Moment hierarchy for the spin-1/2 Heisenberg model on a modulated diamond lattice, J = (1, 0.5)

Spins 1/2 sit on an infinite diamond lattice with a periodic pattern of couplings. Its 3D cell has four sites (A1, A2, B, C), and B(0,1,0) is B shifted by (0,1,0) cells. Each cell's eight bonds form two symmetry classes:
class 1, J₁ = 1: A1–B, A1–B(0,1,0), A2–B, A2–B(1,0,0) (making sheets)
class 2, J₂ = 0.5: A1–C, A1–C(−1,0,0), A2–C(0,0,−1), A2–C(0,−1,−1) (making sheets)
H = Σ J Sᵢ·Sⱼ counts each bond once, with ħ = 1. Bound the ground-state energy per site, e.

Bounds and proved ranges are rounded outwards (lower ends down, upper ends up), and a tiny safety margin can shift even round values. Gaps and percentages come from the printed numbers.

Let c₁, c₂ be the means of ⟨S·S⟩ over each class. Then e = c₁ + 0.5 c₂. Squares give a first bound. Their four-spin terms cancel by S×S = iS, and an unbonded pair is given its extreme S·S.
Let S be A1's spin, and L₁ the sum over B, B(0,1,0) and L₂ the sum over C, C(−1,0,0). For U = −3S − 0.5 L₁ − 0.5 L₂ + iS×(L₁ + L₂) and V = 1.5 + S·(L₁ + L₂),
  0 ≤ U†·U + V² = 9 + 10S·L₁ + 10S·L₂ + L₁² + 2L₁·L₂ + L₂².
On average S·L₁ = 2c₁, S·L₂ = 2c₂, L₁² ≤ 2, L₁·L₂ ≤ 1 and L₂² ≤ 2, so 20c₁ + 20c₂ ≥ −15.
Let S be B's spin, and L₁ the sum over A1, A1(0,−1,0), A2, A2(−1,0,0). For U = −3S − 0.5 L₁ + iS×L₁ and V = 1.5 + S·L₁,
  0 ≤ U†·U + V² = 9 + 10S·L₁ + L₁².
On average S·L₁ = 4c₁ and L₁² ≤ 6, so 40c₁ ≥ −15.
Multiplying by 0.025 and 0.0125 and adding gives e ≥ −0.5625.

Any state bounds e from above. These repeat a unit along the given cell vectors, perhaps with commuting or disjoint gates on top, so that interval arithmetic can evaluate them on the infinite lattice.
optimized unit | repeated by | e ≤
four unentangled spins | (1,0,0) (0,1,0) (0,0,1) | −0.375 + 10⁻⁶
four spins with 8 commuting gates exp(−iθSᶻSᶻ), one a bond, in local axes | (1,0,0) (0,1,0) (0,0,1) | −0.4832
one 16-site cluster | (1,0,1) (1,0,−1) (0,2,0) | −0.4569
one 16-site cluster joined by four 4-site gates | (1,0,1) (1,0,−1) (0,2,0) | −0.4855

The matrix ⟨P†Q⟩ over any list of operators is positive semidefinite in every state. A ground state averaged over symmetries keeps its energy, so entries can be equated under translations and 8 point operations, and many vanish or coincide by spin symmetries and time reversal. Optimizing over the remaining entries, or moments, is a semidefinite program, whose dual certificate is verified in interval arithmetic. Lists are centred on A1, B and C, with 1 included, and reach is the sum of an operator's sites' distances from the centre, in bonds. For example, with A1, B, C as sites 0 to 2, the matrix's real part, summed over components, includes
P \ Q | S₀ | S₁ | S₂ | iS₀×S₁ | iS₀×S₂
S₀ | 3/4 | c₁ | c₂ | −c₁ | −c₂
S₁ | c₁ | 3/4 | ⟨S₁·S₂⟩ | c₁ | 0
S₂ | c₂ | ⟨S₁·S₂⟩ | 3/4 | 0 | c₂
iS₀×S₁ | −c₁ | c₁ | 0 | 3/8 − (1/2)c₁ | (1/2)⟨S₁·S₂⟩
iS₀×S₂ | −c₂ | 0 | c₂ | (1/2)⟨S₁·S₂⟩ | 3/8 − (1/2)c₂

rung | operators added (how many at each centre) | moments | e ≥ | relative gap to −0.4855 | uncertified c₁, c₂ | seconds
1 | Sᵢ to reach 1 (5+5+5) | 9 | −1.1251 | 132% | −0.75, −0.75 | <0.1
2 | Sᵢ to reach 3 (41+41+41) | 91 | −1.1251 | 132% | −0.75, −0.75 | <0.1
3 | Sᵢ·Sⱼ on bonds to reach 3 (16+16+16) | 134 | −0.7501 | 55% | −0.50, −0.50 | <0.1
4 | Sᵢ×Sⱼ on bonds to reach 5 (52+52+52) | 466 | −0.5300 | 9.2% | −0.36, −0.34 | 0.4
5 | rank-2 SᵢSⱼ on bonds to reach 3 (16+16+16) | 466 | −0.5300 | 9.2% | −0.36, −0.34 | 0.5
6 | products of spins two steps apart to reach 2 (54+54+54) | 1084 | −0.5198 | 7.1% | −0.35, −0.33 | 1
7 | three-spin products to reach 2 (24+24+24) | 1164 | −0.5181 | 6.7% | −0.35, −0.33 | 1
8 | Sᵢ to reach 5 (147+147+147); Sᵢ·Sⱼ on bonds to reach 5 (52+52+52); Sᵢ×Sⱼ on bonds to reach 7 (112+112+112); rank-2 SᵢSⱼ on bonds to reach 5 (52+52+52); three-spin products to reach 3 (72+72+72) | 4355 | −0.5115 | 5.4% | −0.35, −0.32 | 48
Rank 2 is the symmetric traceless part of the tensor product, and pairs two steps apart get all three products. Three-spin products live on connected triples, as Sᵢ(Sⱼ·Sₖ) and Sᵢ·(Sⱼ×Sₖ). The levels of a three-arm star require 2c₁ + c₂ ≥ −1.25, but rungs 1, 2 and 3 have −2.25, −2.25 and −1.50. Rung 4 has −1.06.

Starting from rung 7's −0.5181, each group of operators is either dropped or extended by one shell, and the extensions' gains were used to choose rung 8:
operators | e ≥ if dropped | next reach (how many) | moments | e ≥ if extended
Sᵢ | −0.5340 | 4 (83+83+83) | 1673 | −0.5166
Sᵢ·Sⱼ on bonds | −0.5181 | 5 (52+52+52) | 1463 | −0.5181
Sᵢ×Sⱼ on bonds | −0.5322 | 7 (112+112+112) | 2206 | −0.5147
rank-2 SᵢSⱼ on bonds | −0.5181 | 5 (52+52+52) | 1463 | −0.5181
products of spins two steps apart | −0.5219 | not run | – | –
three-spin products | −0.5198 | 3 (72+72+72) | 1427 | −0.5160
Dropping Sᵢ costs most, 0.0159 or 49% of that rung's gap. Of the extensions that were run, that of Sᵢ×Sⱼ on bonds gains most, 0.0034 or 10% of that rung's gap. Adding Sᵢ·Sⱼ on bonds gained 0.375 at first, but none of that is lost by dropping them now.

Rung 8 raises the −0.5625 worked out above to −0.5115, with a separate certificate that isn't printed. So −0.5115 ≤ e ≤ −0.4855, which is 0.1105 to 0.1365 below the unentangled state's −0.375. Quantum Monte Carlo on 1536 sites at temperature 1/40 gives an uncertified −0.4959 ± 0.0001, 60% of the way from the lower bound to the upper. Minimizing and maximizing a mean under rung 7 and e ≤ −0.4855 bounds it too.
symmetry-averaged mean | rung 8, uncertified | best trial state | proved range
c₁ | −0.349 | −0.342 | −0.364 to −0.305
c₂ | −0.324 | −0.287 | −0.361 to −0.243
S·S on A1–A2 (2 steps) | 0.202 | not run | 0.058 to 0.245
S·S on A1–A1(1,0,0) (2 steps) | 0.187 | not run | −0.008 to 0.246
S·S on A1–B(1,0,0) (3 steps) | −0.174 | not run | −0.289 to 0.010
S·S on A1–B(0,0,1) (3 steps) | −0.167 | not run | −0.315 to 0.106
S·S on A1–A1(0,0,1) (4 steps) | 0.179 | not run | not run

At other values of the spin S, rung 7 and a state with commuting gates, its repeating unit and angles chosen afresh for each row, give these bounds, beside the rung's uncertified means, all divided by S²:
S | e/S² ≥ | e/S² ≤ | relative gap | c₁ | c₂ | S·S on A1–A2
1 | −1.7695 | −1.7050 | 3.8% | −1.20 | −1.15 | 0.90
3/2 | −1.6740 | −1.6340 | 2.4% | −1.13 | −1.09 | 0.93
2 | −1.6281 | −1.5995 | 1.8% | −1.09 | −1.07 | 0.95
5/2 | −1.6013 | −1.5791 | 1.4% | −1.07 | −1.05 | 0.96
3 | −1.5837 | −1.5656 | 1.2% | −1.06 | −1.04 | 0.97